16 particles with the Coulomb repulsion 1/r in a periodic 3D cell

16 identical classical particles lie in a periodic cell of volume 16, which is a 1 : 1 : √2 box. They and their images interact by v(r) = 1/r, in a uniform neutralizing background. Enclose e₀, the least value of the energy per particle e.

Bounds, including those on the frustration, are rounded outwards (lower ones down, upper ones up). Gaps come from the printed bounds.

The edges are 2.245, 2.245, 3.175, and the wave exp(2πik·x) with indices (n₁ n₂ n₃) has k² = q/10.079, where q = 2n₁² + 2n₂² + n₃². Take Ewald's split v = s + w with s = erfc(√π r)/r, and let a hat denote the Fourier transform. Then e = b + ½ Σ s(r) + ½ Σ m ŵ(k). The first sum is over a particle's partners and images, averaged over particles, and the second over k ≠ 0, with m = |Σ exp(2πik·x)|²/256. The constant is b = [−ŝ(0) − w(0)]/2 = −1.5. Both sums are nonnegative, and a particle's own images give 1.63×10⁻⁸, so e₀ ≥ −1.5000.

A Bravais lattice fits if its reciprocal basis has integer indices with determinant ±16. The best found are:
basis | q | first three r (partners) | ½ Σ s | ½ Σ m ŵ | e, at most
(2 0 2) (0 2 2) (2 0 −2) | 12, 12, 12 | 1.122 (12), 1.587 (6), 1.944 (24) | 0.026325156 | 0.029533785 | −1.44414105
(2 −1 1) (2 1 −1) (1 −1 −3) | 11, 11, 13 | 0.972 (2), 1.078 (2), 1.148 (2) | 0.03105 | 0.03340 | −1.43555
(1 0 3) (1 −2 1) (2 0 −2) | 11, 11, 12 | 0.972 (2), 1.122 (6), 1.255 (4) | 0.03129 | 0.03396 | −1.43475
(1 2 0) (2 0 −2) (2 0 2) | 10, 12, 12 | 1.012 (4), 1.122 (2), 1.255 (4) | 0.031202 | 0.034254 | −1.43454
None of 304 numerical descents beats the first.

Following Delsarte and Yudin, move a function g(x) = Σ g_k cos(2πk·x)/16 from the first sum to the second. Both stay nonnegative if g lies below s summed over images and g_k ≥ −ŵ(k), and the bound rises by [g₀ − g(0)]/2. Linear programs find g, and Taylor bounds on boxes prove the inequality. Gaps are relative to the 0.0559 between b and the upper bound. Unused waves have g_k = 0, so their ½ Σ m ŵ is dropped, which is listed for the best trial on the same scale. The relaxed (dual) optimum can give an unused wave an impossible m ≤ −0.002, and the first with k² < 5.5 is named.
q up to | waves | lower bound | gap | dropped | violated | seconds
3 | 14 | −1.4963 | 93% | 53% | m(0 0 2) = −0.72 | 0.3
6 | 36 | −1.4783 | 61% | 53% | m(1 1 2) = −0.29 | 0.3
12 | 98 | −1.4586 | 26% | 7.4% | m(2 0 3) = −0.042 | 0.5
24 | 252 | −1.4441703 | 0.052% | under 0.1% | – | 0.4 (second of two passes)
36 | 480 | −1.44414220 | 0.0021% | under 0.1% | – | 0.3 (second of two passes)
49 | 698 | −1.44414117 | 0.00021% | under 0.1% | – | 0.4
So −1.44414117 ≤ e₀ ≤ −1.44414105. The smallest gaps also reflect the solver's tolerance, which tightens from row to row.

Some waves of the best certificate, with m averaged over those related by symmetry (uncertified; 0 means zero within the solvers' tolerance):
indices | number | q | k | ŵ | ŵ + g_k | m, relaxed | m, trial
(0 0 1) | 2 | 1 | 0.315 | 2.35 | 2.38 | 0 | 0
(1 0 0) | 4 | 2 | 0.445 | 0.860 | 0.865 | 0 | 0
(1 0 1) | 8 | 3 | 0.546 | 0.420 | 0.412 | 0 | 0
(0 0 2) | 2 | 4 | 0.630 | 0.231 | 0.220 | 0 | 0
(1 1 1) | 8 | 5 | 0.704 | 0.135 | 0.116 | 0 | 0
(1 0 2) | 8 | 6 | 0.772 | 0.0824 | 0.0644 | 0 | 0
(1 1 2) | 8 | 8 | 0.891 | 0.0331 | 0.0172 | 0 | 0
(2 0 0) | 4 | 8 | 0.891 | 0.0331 | 0.0146 | 0 | 0
(0 0 3) | 2 | 9 | 0.945 | 0.0216 | 0.0051 | 0 | 0
(2 0 1) | 8 | 9 | 0.945 | 0.0216 | 0.00631 | 0 | 0
(2 1 0) | 8 | 10 | 0.996 | 0.0142 | 0.00010 | 0 | 0
(1 0 3) | 8 | 11 | 1.045 | 0.00946 | 6.2×10⁻⁶ | 0 | 0
(2 1 1) | 16 | 11 | 1.045 | 0.00946 | 2.2×10⁻⁶ | 0 | 0
(2 0 2) | 8 | 12 | 1.091 | 0.00635 | 0 | 1 | 1
(1 1 3) | 8 | 13 | 1.136 | 0.00429 | 6.5×10⁻⁶ | 0 | 0
(2 1 2) | 16 | 14 | 1.179 | 0.00292 | 2.2×10⁻⁶ | 0 | 0
(0 0 4) | 2 | 16 | 1.260 | 0.00137 | 0 | 1 | 1
(2 2 0) | 4 | 16 | 1.260 | 0.00137 | 0 | 1 | 1
(2 0 3) | 8 | 17 | 1.299 | 0.000943 | 4.7×10⁻⁶ | 0 | 0
(2 2 1) | 8 | 17 | 1.299 | 0.000943 | 7.1×10⁻⁶ | 0 | 0

The infinite bcc crystal has e = −1.444230752. This cell provably frustrates it, by between 8.95×10⁻⁵ and 8.98×10⁻⁵ per particle.